Ground-state bootstrap of a circuit of five Josephson junctions on four islands

Superconducting islands 1, 2, 3 and 4 and the ground, 0, are joined by the junctions 1–4, 2–0, 2–3, 3–4 (flux phase π) and 4–0 (area 0.75). A junction of the default area, 1, has capacitance C and Josephson energy 10, in units of e²/2C. A further capacitance C joins each of 1–0, 2–0, 3–0 and 4–0. H = 4nᵀc⁻¹n + V, where c is the capacitance matrix in units of C, nⱼ = −i ∂/∂φⱼ counts Cooper pairs, with no cut-off, and
  V = −10 cos φ₂ − 7.5 cos φ₄ − 10 cos(φ₁ − φ₄) − 10 cos(φ₂ − φ₃) + 10 cos(φ₃ − φ₄).
Bound the ground energy E₀ on both sides.

Bounds, including derived ones, are rounded outwards (lower ones down, upper ones up). Gaps and growth factors come from the printed numbers.

Here c = [2, 0, 0, −1; 0, 3, −1, 0; 0, −1, 3, −1; −1, 0, −1, 3.75], so the charging energy is (54n₁² + 4n₁n₂ + 12n₁n₃ + 32n₁n₄ + 35n₂² + 26n₂n₃ + 8n₂n₄ + 39n₃² + 24n₃n₄ + 32n₄²)/23. The ground state is invariant under (φ₁, φ₂, φ₃, φ₄) → (−φ₁, −φ₂, −φ₃, −φ₄). For an angle θ, write i[H, θ] = 2κm with [θ, m] = i, and V′ = i[m, V]. The stationarity of m sin tθ is the recursion 2κt⟨m cos tθ m⟩ = ⟨V′ sin tθ⟩ − ½κt³⟨cos tθ⟩. For instance, at t = 1:
  θ = φ₁ − φ₄: κ = 54/23, m = (19n₁ − n₂ − 3n₃ − 8n₄)/27, V′ = (−10 sin φ₂ − 60 sin φ₄ + 270 sin(φ₁ − φ₄) + 20 sin(φ₂ − φ₃) − 50 sin(φ₃ − φ₄))/27
    ⟨m cos θ m⟩ = (3105 + 690⟨cos φ₁⟩ − 729⟨cos(φ₁ − φ₄)⟩ − 575⟨cos(φ₁ − φ₃)⟩ + 115⟨cos(φ₁ + φ₂ − φ₄)⟩ − 690⟨cos(φ₁ − 2φ₄)⟩ − 115⟨cos(φ₁ − φ₂ − φ₄)⟩ − 3105⟨cos(2φ₁ − 2φ₄)⟩ − 230⟨cos(φ₁ + φ₂ − φ₃ − φ₄)⟩ + 575⟨cos(φ₁ + φ₃ − 2φ₄)⟩ + 230⟨cos(φ₁ − φ₂ + φ₃ − φ₄)⟩)/2916
  θ = φ₂: κ = 35/23, m = (2n₁ + 35n₂ + 13n₃ + 4n₄)/35, V′ = (70 sin φ₂ + 6 sin φ₄ − 4 sin(φ₁ − φ₄) + 44 sin(φ₂ − φ₃) − 18 sin(φ₃ − φ₄))/7
    ⟨m cos θ m⟩ = (1610 − 245⟨cos φ₂⟩ + 1012⟨cos φ₃⟩ − 1610⟨cos 2φ₂⟩ − 138⟨cos(φ₂ + φ₄)⟩ + 138⟨cos(φ₂ − φ₄)⟩ + 92⟨cos(φ₁ + φ₂ − φ₄)⟩ − 92⟨cos(φ₁ − φ₂ − φ₄)⟩ − 1012⟨cos(2φ₂ − φ₃)⟩ + 414⟨cos(φ₂ + φ₃ − φ₄)⟩ − 414⟨cos(φ₂ − φ₃ + φ₄)⟩)/980

For a real periodic F, H is the local energy ε = (H exp F)/exp F plus a positive form in the operators ∂ⱼ − ∂ⱼF. Take
  F = 1.4 cos φ₂ + cos φ₄ + 1.3 cos(φ₁ − φ₄) + 1.3 cos(φ₂ − φ₃) − 1.2 cos(φ₃ − φ₄)
  ∂₁F = −1.3 sin(φ₁ − φ₄)
  ∂₂F = −1.4 sin φ₂ − 1.3 sin(φ₂ − φ₃)
  ∂₃F = 1.3 sin(φ₂ − φ₃) + 1.2 sin(φ₃ − φ₄)
  ∂₄F = −sin φ₄ + 1.3 sin(φ₁ − φ₄) − 1.2 sin(φ₃ − φ₄)
  ε = (−17033 − 2080 cos φ₁ − 18100 cos φ₂ − 1604 cos φ₃ − 14050 cos φ₄ − 15980 cos(φ₁ − φ₄) + 1560 cos(φ₁ − φ₃) + 3430 cos 2φ₂ + 560 cos(φ₂ + φ₄) + 2248 cos(φ₂ − φ₄) − 16760 cos(φ₂ − φ₃) + 17360 cos(φ₃ − φ₄) + 1600 cos 2φ₄ − 364 cos(φ₁ + φ₂ − φ₄) + 2080 cos(φ₁ − 2φ₄) + 364 cos(φ₁ − φ₂ − φ₄) + 4004 cos(2φ₂ − φ₃) − 1512 cos(φ₂ + φ₃ − φ₄) + 472 cos(φ₂ − φ₃ + φ₄) + 1040 cos(φ₂ − φ₃ − φ₄) − 2400 cos(φ₃ − 2φ₄) + 4563 cos(2φ₁ − 2φ₄) + 676 cos(φ₁ + φ₂ − φ₃ − φ₄) − 1560 cos(φ₁ + φ₃ − 2φ₄) − 676 cos(φ₁ − φ₂ + φ₃ − φ₄) + 4056 cos(2φ₂ − 2φ₃) − 2808 cos(φ₂ − 2φ₃ + φ₄) + 3384 cos(2φ₃ − 2φ₄))/2300
A sum of squares proves ε ≥ −28.4, so E₀ ≥ −28.4.

At level L, an operator O combines products of up to L of V's exponentials, and of up to L − 1 with one nⱼ. Every state has ⟨O†O⟩ ≥ 0, and the ground state is stationary and has ⟨O†[H, O]⟩ ≥ 0 too. The least and greatest ⟨H⟩ that they allow bound E₀, by exactly checked semidefinite duals. The gap is from the lower bound to the best trial energy, relative to the zero-point energy, E₀ − min V ≈ 11.1.

L | operators | lower, from ⟨O†O⟩ alone | lower | upper | gap | seconds
1 | 15 | −27.57 | −27.16 | none | 0.14 | 0.2
2 | 99 | −25.83 | −25.727 | −23.05 | 0.0060 | 110

Trial states give E₀ ≤ −23.29 (a product state) and E₀ ≤ −25.660 (all |nⱼ| ≤ 9). With constraints left out at level 2:

restriction | lower | distance from the best trial energy grows by
only multiples of one term's angle | −25.79 | ×1.9
⟨O†[H, O]⟩ ≥ 0 only at level 1, stationarity kept | −25.83 | ×2.5
no new operator uses φ₂ − φ₃ | −25.87 | ×3.1

The constraints bound other means too. The last two columns are uncertified.

mean of | certified at level 2, with ⟨H⟩ ≤ the trial energy | an optimum of ⟨O†O⟩ ≥ 0 at level 1 | product state
cos(φ₁ − φ₄) | [0.818, 0.832] | 0.83 | 0.74
cos φ₂ | [0.643, 0.690] | 0.68 | 0.70

With a flux phase of 0 on junction 3–4 instead, level 2 and a trial state put E₀ in [−34.8220, −34.8164], lower by at least 9.08.